Conditions for an energy difference from 2-RDM bounds: 7 electrons in 7 orbitals of TiC⁻ at 2.65 Å

TiC⁻, with its nuclei 2.65 Å apart along z. We keep 7 electrons in 7 atom-centred combinations of ROHF/def2-TZVP orbitals of the quartet, and freeze the other 22. They are 1 = s(Ti), 2 = dxz(Ti), 3 = px(C), 4 = pz(C), 5 = py(C), 6 = dxy(Ti), 7 = d(Ti).

H = Σ h_pq E_pq + ½ Σ (pq|rs)(E_pq E_rs − δ_qr E_ps), where E_pq = a_p†a_q + b_p†b_q, and a and b annihilate up and down electrons. Our bounds are for this finite model, defined by these rounded integrals, with h_pq = h_qp, (pq|rs) = (qp|rs) = (rs|pq) and all others zero. All energies are in millihartree.
h11 = −1300, h22 = −1899, h33 = −1705, h44 = −1758, h55 = −1701, h66 = −1994, h77 = −1971, h14 = 97, h17 = 29, h23 = 46, h47 = 23
(11|11) = 228, (11|22) = 265, (11|33) = 153, (11|44) = 157, (11|55) = 152, (11|66) = 281, (11|77) = 279, (22|22) = 531, (22|33) = 215, (22|44) = 227, (22|55) = 208, (22|66) = 550, (22|77) = 529, (33|33) = 526, (33|44) = 471, (33|55) = 474, (33|66) = 195, (33|77) = 199, (44|44) = 520, (44|55) = 471, (44|66) = 208, (44|77) = 214, (55|55) = 527, (55|66) = 191, (55|77) = 195, (66|66) = 674, (66|77) = 615, (77|77) = 631
(12|12) = 8, (13|13) = 3, (14|14) = 5, (15|15) = 2, (16|16) = 7, (17|17) = 8, (23|23) = 7, (24|24) = 3, (25|25) = 1, (26|26) = 22, (27|27) = 25, (34|34) = 26, (35|35) = 26, (37|37) = 1, (45|45) = 26, (47|47) = 2, (57|57) = 1, (67|67) = 18
(11|17) = −1, (11|23) = −5, (11|47) = 2, (22|14) = −11, (22|17) = −6, (22|23) = −22, (22|47) = 4, (33|14) = −22, (33|17) = −2, (33|23) = −23, (33|47) = −3, (44|14) = −24, (44|17) = −2, (44|23) = −19, (44|47) = −4, (55|14) = −22, (55|17) = −3, (55|23) = −20, (55|47) = −2, (66|14) = −9, (66|17) = −14, (66|23) = −25, (66|47) = 9, (77|14) = −10, (77|17) = −16, (77|23) = −24, (77|47) = 8
(12|13) = 1, (12|24) = −2, (12|27) = 4, (12|34) = −2, (12|56) = 1, (13|24) = −2, (13|27) = 1, (13|34) = −2, (14|17) = 1, (14|23) = −1, (14|47) = 1, (15|26) = 1, (15|45) = −2, (15|57) = −1, (16|25) = 1, (16|35) = 1, (16|67) = −2, (17|23) = 1, (17|47) = −1, (23|47) = −1, (24|27) = −1, (24|37) = −1, (25|35) = −1, (26|36) = −2, (26|45) = −1, (27|34) = −2, (27|37) = −2, (27|56) = 1

Let Δ be the energy of the lowest quintet with 6 electrons less that of the lowest quartet with 7, which is an ionization energy within these orbitals. The difference of two lower bounds only estimates Δ. A rigorous window takes each lower bound against the other state's upper bound, so its width is the sum of the two gaps. Which conditions narrow it? The variational 2-RDM (two-electron reduced density matrix) lower bound, or bootstrap, is a semidefinite program. Its unknowns are the one- and two-body moments (expectation values), and it minimizes ⟨H⟩ under conditions that the true state meets. The moments that it finds, the minimizer, need not be those of any state. They can be taken real, and averaged over spin rotations and the changes of orbitals' signs that leave H unchanged. For an open shell, averaging over rotations makes the program smaller but the bound weaker. We start with the sum rules ⟨N⟩ = 7, ⟨E_pq N⟩ = 7⟨E_pq⟩ and ⟨S²⟩ = 15/4 for the quartet, or ⟨N⟩ = 6, ⟨E_pq N⟩ = 6⟨E_pq⟩ and ⟨S²⟩ = 6 for the quintet, and with ⟨O†O⟩ ≥ 0 for every O that removes two electrons (the P condition), adds two (Q) or moves one (G). At each step we try further conditions, going on to larger ones, up to a limit, if none gains much. We shortlist them by their results, and from that list keep for both states the cheapest that narrows the window at least nine tenths as much as the best. Where a cost differs between the states we give the larger.

For orbital 1, say, α1 = a1†a1, β1 = b1†b1, α1′ = 1 − α1, n1 = E11, m1 = 2 − n1, q1 = n1 − 1, S1 is its spin, and s1 and d1 project on single and double occupation. Numbers are computed in floating point unless they are called proved. Proved bounds are rounded outwards. Unproved energies and gains can be off by 1 in their last digit, as we round them so that they add up. Working uses the printed numbers, an expectation value given without working uses the unrounded moments, and a 0 may be a small number rounded.

The upper bounds come from trial states. Their main configurations are given as the number of electrons in each orbital, with their weights rounded down.
With 7 electrons, the lowest quartet eigenvector is at −6362.585, with 2011111 92.8%, 2101111 4.5%, 2010112 0.96%, 2102110 0.82%, 2012110 0.39%, 1012111 0.12%.
With 6 electrons, the lowest quintet eigenvector is at −6322.607, with 1011111 73.1%, 2010111 11.9%, 1101111 10.2%, 1010112 1.5%, 1102110 0.97%, 2011110 0.54%.
They put Δ at 39.978.

Step 1. P, Q and G leave gaps of 17.227 and 32.010. So the difference of the two lower bounds has an error of −14.783, and the window on Δ has width 49.237.

We look at the quartet. We show a few of the moments, rounded, in units of 10⁻³. We mostly pick ones that differ a lot from the trial state's, or that a test below depends on.
moment | meaning | trial state | minimizer
d2 | dxz(Ti) doubly occupied | 1 | 2
n2 | electrons in dxz(Ti) | 56 | 723
q7 | excess electrons in d(Ti) | −2 | −333
n2q3 | electrons in dxz(Ti) times excess electrons in px(C) | −55 | −245
S2·S3 | spin correlation of dxz(Ti) and px(C) | 0 | −325
E23 | an electron from px(C) to dxz(Ti) | 212 | 437
E74 | an electron from pz(C) to d(Ti) | −176 | −345
Against the trial state, the minimizer changes the terms of H that move no electrons by +19.98. Among the others, it saves most on moving an electron from px(C) to dxz(Ti) (−22.44), then an electron from pz(C) to d(Ti) (−11.31).

To find the numbered tests, we scan thousands of simple inequalities at the minimizer, and pick a few that it breaks, favouring short ones with a large estimated gain.

(1) X = n2 + q3, the electrons in dxz(Ti) and px(C) less 1, takes integer values, so X² ≥ X.
⟨X⟩ = ⟨n2 + q3⟩ = 723 + (−112) = 611
⟨X²⟩ = ⟨1 + n2 + 2 d2 − s3 + 2 n2q3⟩ = 1000 + 723 + 2(2) − 834 + 2(−245) = 403
⟨½X(X − 1)⟩ = ½(403) − ½(611) = −104, which is impossible. The trial state gives 1.

We look at the quintet.
moment | meaning | trial state | minimizer
n2 | electrons in dxz(Ti) | 125 | 601
q3q4 | excess electrons in px(C) times excess electrons in pz(C) | −8 | −78
S2·S3 | spin correlation of dxz(Ti) and px(C) | 0 | −203
E74 | an electron from pz(C) to d(Ti) | −193 | −338
E51E75 | electrons from s(Ti) to py(C) and from py(C) to d(Ti) | 105 | 451
Against the trial state, the minimizer changes the terms of H that move no electrons by −17.70. Among the others, it saves most on moving an electron from pz(C) to d(Ti) (−9.95), then an electron from px(C) to dxz(Ti) (−7.54).

(2) X = −q3 − q4 − q5, or 3 less the electrons in px(C), pz(C) and py(C), takes integer values, so X² ≥ X.
⟨X⟩ = ⟨−q3 − q4 − q5⟩ = −(−226) − (−164) − (−16) = 406
⟨X²⟩ = ⟨3 − s3 − s4 − s5 + 2 q3q4 + 2 q3q5 + 2 q4q5⟩ = 3000 − 762 − 812 − 983 + 2(−78) + 2(−19) + 2(8) = 265
⟨½X(X − 1)⟩ = ½(265) − ½(406) = −70.5, which is impossible. The trial state gives 6.

Erdahl's T1 condition is ⟨O†O + OO†⟩ ≥ 0 for any sum O of products of three annihilators. The three-body terms cancel.
(3) This tests the amplitude for moving an electron from s(Ti) to d(Ti) with the T1 operators u = a1b1a5, v = a1a5b7 and w = a1b5a7, writing (u,v) for ⟨u†v + vu†⟩.
(u,u) = ⟨α1β1α5 + α1′β1′α5′⟩ = ⟨½ − ½ s1 + ½ q1q5⟩ = 500 − ½(911) + ½(−6) = 41.5
(v,v) = ⟨α1α5β7 + α1′α5′β7′⟩ = ⟨¼ + ¼ q1q5 + ¼ q1q7 + ¼ q5q7 + ⅓ S1·S5 − ⅓ S1·S7 − ⅓ S5·S7⟩ = 250 + ¼(−6) + ¼(9) + ¼(−5) + ⅓(16) − ⅓(158) − ⅓(11) = 198.5
(w,w) = ⟨α1β5α7 + α1′β5′α7′⟩ = ⟨¼ + ¼ q1q5 + ¼ q1q7 + ¼ q5q7 − ⅓ S1·S5 + ⅓ S1·S7 − ⅓ S5·S7⟩ = 250 + ¼(−6) + ¼(9) + ¼(−5) − ⅓(16) + ⅓(158) − ⅓(11) ≈ 293
(u,v) = ⟨b7†b1 − b7†b1α1 − b7†b1α5⟩ = ⟨−⅓ E71 + ½ E71m1 − ⅓ E71q5 − ⅙ E51E75⟩ = −⅓(−16) + ½(−43) − ⅓(−4) − ⅙(451) = −90
(u,w) = ⟨a7†b5†b1a5⟩ = ⟨⅙ E71 + ⅙ E71q5 + ⅓ E51E75⟩ = ⅙(−16) + ⅙(−4) + ⅓(451) = 147
(v,w) = ⟨−a5†b7†b5a7⟩ = ⟨⅔ S5·S7⟩ = ⅔(11) ≈ 7.3
For O = 3u + v − w, (O,O) = 9(41.5) + 198.5 + 293 + 6(−90) − 6(147) − 2(7.3) ≈ −572, which is impossible. The trial state gives 651. Mixing in 572/1223 ≈ 47% of the trial state would repair it, so alone it can close at most that much of the gap.

T2 is like T1, but for products of a creator followed by two annihilators. Braces limit O to some orbitals. Three sets in braces give the orbitals for each of O's three factors. Doublet or quartet limits O to that spin. We can ask that a few orbitals have a positive reduced density matrix, with only the electron numbers and spins that the other orbitals can complete. Its higher moments are new unknowns, shared with any other condition on those orbitals.
A condition's cost is its number of Lagrange multipliers: one for an equation or inequality, and r(r + 1)/2 for each spin block with r rows, which makes 3724 for P, Q and G. Its gain is the rise in the bound when we add it and solve again.
To search for good orbitals for a type of condition, we estimate the gains of many choices for one state, solve with up to three of the most promising, and list the best for that state. Other candidates may just take the orbitals of a numbered test. In all we solve with 17 conditions, and list 10.
condition | cost | quartet's gain | quintet's gain | error | width
(1) alone | 1 | 1.433 | 0.376 | −15.840 | 47.428
(3) alone | 1 | 0.000 | 0.522 | −14.261 | 48.715
(2) for every choice of orbitals | 35 | 5.738 | 14.461 | −6.060 | 29.038
T1 on {2,3,5} | 37 | 1.996 | 0.536 | −16.243 | 46.705
T1 on {1,5,7} | 37 | 0.062 | 0.709 | −14.136 | 48.466
T2 on {1,4,7}†{5}{1,7} | 99 | 0.004 | 1.290 | −13.497 | 47.943
density matrix of {3,4,5} | 103 | 3.006 | 12.249 | −5.540 | 33.982
T1 on {1,4,5,7} | 220 | 1.532 | 2.657 | −13.658 | 45.048
doublet T2 on {2,3,5}†{1,4,7}{1,4,7} | 378 | 1.581 | 3.575 | −12.789 | 44.081
T1 on {1,7}{1,4,7}{1,2,3,4,5} | 583 | 1.819 | 4.434 | −12.168 | 42.984
We keep (2) for every choice of orbitals, and the gaps become 11.489 and 17.549.

Step 2. The quintet has the larger gap.
moment | meaning | trial state | minimizer
n2 | electrons in dxz(Ti) | 125 | 396
S1·S5 | spin correlation of s(Ti) and py(C) | −110 | −8
S2·S3 | spin correlation of dxz(Ti) and px(C) | 0 | −115
E74 | an electron from pz(C) to d(Ti) | −193 | −370
E51E75 | electrons from s(Ti) to py(C) and from py(C) to d(Ti) | 105 | 402

The negative eigenvalues of the whole T1 matrix, over spin orbitals, add up to −1948 in those units, with most weight on products of the orbitals 145 (8%), 156 (6%), 457 (6%) and 146 (5%). Those of T2 add up to −7340, led by 1†15 (2%), 5†14 (2%), 4†15 (2%) and 7†14 (2%).

(4) This tests the spins and occupations of s(Ti), pz(C) and py(C) with the T1 operators u = a1a4b5, v = a1b4a5 and w = b1a4a5.
(u,u) = ⟨α1α4β5 + α1′α4′β5′⟩ = ⟨¼ + ¼ q1q4 + ¼ q1q5 + ¼ q4q5 + ⅓ S1·S4 − ⅓ S1·S5 − ⅓ S4·S5⟩ = 25
(v,v) = ⟨α1β4α5 + α1′β4′α5′⟩ = ⟨¼ + ¼ q1q4 + ¼ q1q5 + ¼ q4q5 − ⅓ S1·S4 + ⅓ S1·S5 − ⅓ S4·S5⟩ = 282
(w,w) = ⟨β1α4α5 + β1′α4′α5′⟩ = ⟨¼ + ¼ q1q4 + ¼ q1q5 + ¼ q4q5 − ⅓ S1·S4 − ⅓ S1·S5 + ⅓ S4·S5⟩ = 416
(u,v) = ⟨−a4†b5†b4a5⟩ = ⟨⅔ S4·S5⟩ = 129
(u,w) = ⟨−a1†b5†b1a5⟩ = ⟨⅔ S1·S5⟩ = −5
(v,w) = ⟨−a1†b4†b1a4⟩ = ⟨⅔ S1·S4⟩ = −262
For O = 4u − 3v − w, (O,O) = 16(25) + 9(282) + 416 − 24(129) − 8(−5) + 6(−262) = −1274, which is impossible. The trial state gives 216.

(5) This tests the amplitude for moving an electron from s(Ti) to d(Ti) with the T2 operators u = E51a4, v = E54a1 and w = E57a4.
(u,u) = ⟨½ + ½ q1q4 − ½ q1q5 − ½ q4q5 − 2 S1·S5⟩ = 473
(v,v) = ⟨½ + ½ q1q4 − ½ q1q5 − ½ q4q5 − 2 S4·S5⟩ = 69
(w,w) = ⟨½ − ½ q4q5 + ½ q4q7 − ½ q5q7 − 2 S5·S7⟩ = 304
(u,v) = ⟨−¼ − ¼ q1q4 + ¼ q1q5 + ¼ q4q5 − S1·S4 + S1·S5 + S4·S5⟩ = 351
(u,w) = ⟨½ E71 + ½ E71q4 + E51E75⟩ = 370
(v,w) = ⟨½ E41E74 − ½ E51E75⟩ = −22
For O = u − v − w, (O,O) = 473 + 69 + 304 − 2(351) − 2(370) + 2(−22) = −640, which is impossible. The trial state gives 682.

We solve with 25 conditions, and list 11. From a long list like this one we also drop some at random, but never the best of all for that state.
condition | cost | quartet's gain | quintet's gain | error | width
T1 on {1}{4}{5} | 4 | 0.000 | 0.844 | −5.216 | 28.194
(5) with any coefficients | 6 | 0.000 | 0.862 | −5.198 | 28.176
(4) with any coefficients | 6 | 0.000 | 0.844 | −5.216 | 28.194
T2 on {5}†{4}{1,7} | 13 | 0.119 | 1.126 | −5.053 | 27.793
density matrix of {4,6,7} | 103 | 1.329 | 0.722 | −6.667 | 26.987
density matrix of {1,4,5} | 103 | 0.105 | 1.494 | −4.671 | 27.439
T2 on {5,6}†{1,7}{1,4,7} | 157 | 0.407 | 2.146 | −4.321 | 26.485
doublet T1 on {1,4,7}{4,6,7}{1,4,5,7} | 496 | 0.697 | 3.323 | −3.434 | 25.018
T1 on {1,4,7}{4,6,7}{1,4,5,7} | 551 | 0.697 | 3.323 | −3.434 | 25.018
T1 on {1,2,3,4,7} | 875 | 2.960 | 3.954 | −5.066 | 22.124
T1 on {4,5}{1,4,7}{1,2,3,5,6,7} | 1516 | 2.506 | 4.643 | −3.923 | 21.889
We keep T1 on {1,2,3,4,7}, and the gaps become 8.529 and 13.595.

Step 3. The quintet has the larger gap.
moment | meaning | trial state | minimizer
S4·S7 | spin correlation of pz(C) and d(Ti) | −129 | −280
S5·S6 | spin correlation of py(C) and dxy(Ti) | 73 | 235
S5·S7 | spin correlation of py(C) and d(Ti) | 30 | 79
E74 | an electron from pz(C) to d(Ti) | −193 | −369
E51E75 | electrons from s(Ti) to py(C) and from py(C) to d(Ti) | 105 | 430

(6) This tests the spins and occupations of pz(C), py(C) and d(Ti) with the T1 operators u = a4b5a7, v = b4a5a7 and w = a4a5b7.
(u,u) = ⟨α4β5α7 + α4′β5′α7′⟩ = ⟨¼ + ¼ q4q5 + ¼ q4q7 + ¼ q5q7 − ⅓ S4·S5 + ⅓ S4·S7 − ⅓ S5·S7⟩ = 250 + ¼(−2) + ¼(−55) + ¼(1) − ⅓(194) + ⅓(−280) − ⅓(79) ≈ 52
(v,v) = ⟨β4α5α7 + β4′α5′α7′⟩ = ⟨¼ + ¼ q4q5 + ¼ q4q7 + ¼ q5q7 − ⅓ S4·S5 − ⅓ S4·S7 + ⅓ S5·S7⟩ = 250 + ¼(−2) + ¼(−55) + ¼(1) − ⅓(194) − ⅓(−280) + ⅓(79) = 291
(w,w) = ⟨α4α5β7 + α4′α5′β7′⟩ = ⟨¼ + ¼ q4q5 + ¼ q4q7 + ¼ q5q7 + ⅓ S4·S5 − ⅓ S4·S7 − ⅓ S5·S7⟩ = 250 + ¼(−2) + ¼(−55) + ¼(1) + ⅓(194) − ⅓(−280) − ⅓(79) ≈ 368
(u,v) = ⟨−a4†b5†b4a5⟩ = ⟨⅔ S4·S5⟩ = ⅔(194) ≈ 129
(u,w) = ⟨−a5†b7†b5a7⟩ = ⟨⅔ S5·S7⟩ = ⅔(79) ≈ 53
(v,w) = ⟨−a4†b7†b4a7⟩ = ⟨⅔ S4·S7⟩ = ⅔(−280) ≈ −187
For O = 3u − 2v − w, (O,O) = 9(52) + 4(291) + 368 − 12(129) − 6(53) + 4(−187) = −614, which is impossible. The trial state gives 354. So alone it can close at most 614/968 ≈ 63% of the gap.

(7) This tests the amplitude for moving an electron from s(Ti) to d(Ti) with the T2 operators u = E54a7, v = E57a4 and w = E51a4.
(u,u) = ⟨½ − ½ q4q5 + ½ q4q7 − ½ q5q7 − 2 S4·S5⟩ = 85
(v,v) = ⟨½ − ½ q4q5 + ½ q4q7 − ½ q5q7 − 2 S5·S7⟩ = 315
(w,w) = ⟨½ + ½ q1q4 − ½ q1q5 − ½ q4q5 − 2 S1·S5⟩ = 515
(u,v) = ⟨−¼ + ¼ q4q5 − ¼ q4q7 + ¼ q5q7 + S4·S5 − S4·S7 + S5·S7⟩ = 317
(u,w) = ⟨½ E41E74 − ½ E51E75⟩ = −74
(v,w) = ⟨½ E71 + ½ E71q4 + E51E75⟩ = 399
For O = 3u − 3v + 2w, (O,O) = 9(85) + 9(315) + 4(515) − 18(317) + 12(−74) − 12(399) = −5722, which is impossible. The trial state gives 4295. So alone it can close at most 5722/10017 ≈ 57% of the gap.

T2′ extends T2 by letting each of its two squares add its own single annihilators, on any of the same orbitals, to O.
We solve with 26 conditions, and list 11.
condition | cost | quartet's gain | quintet's gain | error | width
(7) alone | 1 | 0.000 | 0.821 | −4.245 | 21.303
(6) alone | 1 | 0.005 | 0.445 | −4.626 | 21.674
T1 on {4,5,7} | 37 | 0.446 | 0.698 | −4.814 | 20.980
T2 on {1,4,7}†{5}{1,4} | 99 | 0.058 | 1.403 | −3.721 | 20.663
T1 on {5,6}{1,4,7}{1,4,7} | 192 | 0.400 | 2.016 | −3.450 | 19.708
T2 on {2,4,5,6}†{4,5,7}{4,5,7} | 744 | 0.893 | 1.110 | −4.849 | 20.121
density matrix of {1,4,5,7} | 813 | 0.843 | 3.086 | −2.823 | 18.195
T1 on {1,2,4,5,6,7} | 2695 | 1.092 | 2.818 | −3.340 | 18.214
T1 on {1,3,4,7}{1,4,5,7}{2,4,6,7} | 3210 | 1.149 | 2.689 | −3.526 | 18.286
all of T1 | 6958 | 2.103 | 3.687 | −3.482 | 16.334
T2′ on {1,4,5,6,7}†{1,5,7}{1,4,6,7} | 7140 | 1.023 | 2.890 | −3.199 | 18.211
We keep all of T1, and the gaps become 6.426 and 9.908.

Step 4. The quintet has the larger gap. The unit is now 10⁻⁴.
moment | meaning | trial state | minimizer
n2 | electrons in dxz(Ti) | 1245 | 3538
q7 | excess electrons in d(Ti) | −50 | −1014
S2·S3 | spin correlation of dxz(Ti) and px(C) | 0 | −923
E23 | an electron from px(C) to dxz(Ti) | 3015 | 4122
E74 | an electron from pz(C) to d(Ti) | −1926 | −3274

We solve with 7 conditions, and list 4.
condition | cost | quartet's gain | quintet's gain | error | width
doublet T2 on {1,2,3,4,7}†{2,3}{2,3,4,7} | 1830 | 1.349 | 0.964 | −3.867 | 14.021
T1 on {1,2,3,4,5,6} | 2695 | 0.000 | 0.000 | −3.482 | 16.334
T2 on {2,3,4,6,7}†{2,3,4,7}{2,3,5,7} | 7945 | 1.520 | 0.672 | −4.330 | 14.142
T2 on {1,2,3,4,7}†{2,3,4,7}{1,2,3,4,7} | 8535 | 1.694 | 1.290 | −3.886 | 13.350
We keep T2 on {1,2,3,4,7}†{2,3,4,7}{1,2,3,4,7}, and the gaps become 4.732 and 8.618. The window is narrower, but the two errors cancel less well than before.

Step 5. The quintet has the larger gap.
moment | meaning | trial state | minimizer
n2 | electrons in dxz(Ti) | 1245 | 3309
q5 | excess electrons in py(C) | 0 | −176
q6 | excess electrons in dxy(Ti) | 0 | −456
S2·S3 | spin correlation of dxz(Ti) and px(C) | 0 | −798
E23 | an electron from px(C) to dxz(Ti) | 3015 | 3953

(8) An orbital that is empty or doubly occupied acts as a spin ½ (Anderson's pseudospin), which adding a pair flips. W = ¼[(n2 − 1)(n5 − 1) + (E25² + E52²)] is a product of the pseudospins of dxz(Ti) and py(C). It is ¼ or −¾ if neither is singly occupied, and otherwise 0. So W ≤ ¼(1 − s5).
⟨¼(1 − s5) − W⟩ = ⟨¼ + ¼ q5 − ¼ s5 − ¼ n2q5 − ½ E25²⟩ = 2500 + ¼(−176) − ¼(9822) − ¼(77) − ½(−3) = −17.25, which is impossible. The trial state gives 0.1.

(9) X = −q5 − q6, or 2 less the electrons in py(C) and dxy(Ti), takes integer values, so X² ≥ X.
⟨X⟩ = ⟨−q5 − q6⟩ = −(−176) − (−456) = 632
⟨X²⟩ = ⟨2 − s5 − s6 + 2 q5q6⟩ = 20000 − 9822 − 9539 + 2(−157) = 325
⟨½X(X − 1)⟩ = ½(325) − ½(632) = −153.5, which is impossible. The trial state gives 0.1.

We solve with 8 conditions, and list 6.
condition | cost | quartet's gain | quintet's gain | error | width
(9) alone | 1 | 0.046 | 0.129 | −3.803 | 13.175
density matrix of {2,5} | 15 | 0.000 | 0.036 | −3.850 | 13.314
(9) for every choice of orbitals | 21 | 0.124 | 0.207 | −3.803 | 13.019
(8) for every choice of orbitals | 42 | 0.006 | 0.018 | −3.874 | 13.326
density matrix of {1,2,3,4} | 813 | 0.377 | 1.449 | −2.814 | 11.524
doublet T2 on {1,2,4,5,6,7}†{5,6}{1,3,4,5,6,7} | 7260 | 0.199 | 0.276 | −3.809 | 12.875
We keep the density matrix of {1,2,3,4}, and the gaps become 4.355 and 7.169.

Step 6. The quintet has the larger gap.
moment | meaning | trial state | minimizer
n2 | electrons in dxz(Ti) | 1245 | 2831
q3 | excess electrons in px(C) | −1229 | −1907
q3q5 | excess electrons in px(C) times excess electrons in py(C) | 0 | −180
S2·S3 | spin correlation of dxz(Ti) and px(C) | 0 | −361
E74 | an electron from pz(C) to d(Ti) | −1926 | −3066

(10) X = −q3 − q5, or 2 less the electrons in px(C) and py(C), takes integer values, so X² ≥ X.
⟨X⟩ = ⟨−q3 − q5⟩ = −(−1907) − (−190) = 2097
⟨X²⟩ = ⟨2 − s3 − s5 + 2 q3q5⟩ = 20000 − 7961 − 9799 + 2(−180) = 1880
⟨½X(X − 1)⟩ = ½(1880) − ½(2097) = −108.5, which is impossible. The trial state gives 0.2.

We solve with 6 conditions, and list 5.
condition | cost | quartet's gain | quintet's gain | error | width
density matrix of {3,5} | 15 | 0.000 | 0.138 | −2.676 | 11.386
(10) for every choice of orbitals | 21 | 0.184 | 0.208 | −2.790 | 11.132
T2 on {1,4,5,6,7}†{1,4,5,7}{1,4,5,6,7} | 8535 | 0.141 | 0.325 | −2.630 | 11.058
T2 on {2,3,4,5,6,7}†{4,5,6}{3,4,6,7} | 8745 | 0.220 | 0.049 | −2.985 | 11.255
doublet T2 on {1,3,4,5,6,7}†{1,4,5,7}{1,5,6,7} | 9591 | 0.101 | 0.326 | −2.589 | 11.097
We keep T2 on {1,4,5,6,7}†{1,4,5,7}{1,4,5,6,7}, and the gaps become 4.214 and 6.844.

For comparison, P, Q and G would leave 9.948 and 22.734 with all of T1 at a cost of 6958, or 6.355 and 17.560 with all of T2′ at a cost of 74781.

For the member of the multiplet with Sz = S, which S₊ annihilates, instead of the average over rotations, P, Q and G alone would cost 10675 and leave an energy gap of 4.488 for the quartet and 15.486 for the quintet.

For the conditions that we kept, the Lagrange multipliers write H as a constant plus terms with nonnegative expectation values (a sum-of-squares certificate, too long to print). Rounding them and the trial states, checking in exact arithmetic and rounding the result outwards proves −6366.800 ≤ E(quartet) ≤ −6362.585 and −6329.452 ≤ E(quintet) ≤ −6322.607.
So 33.133 ≤ Δ ≤ 44.193.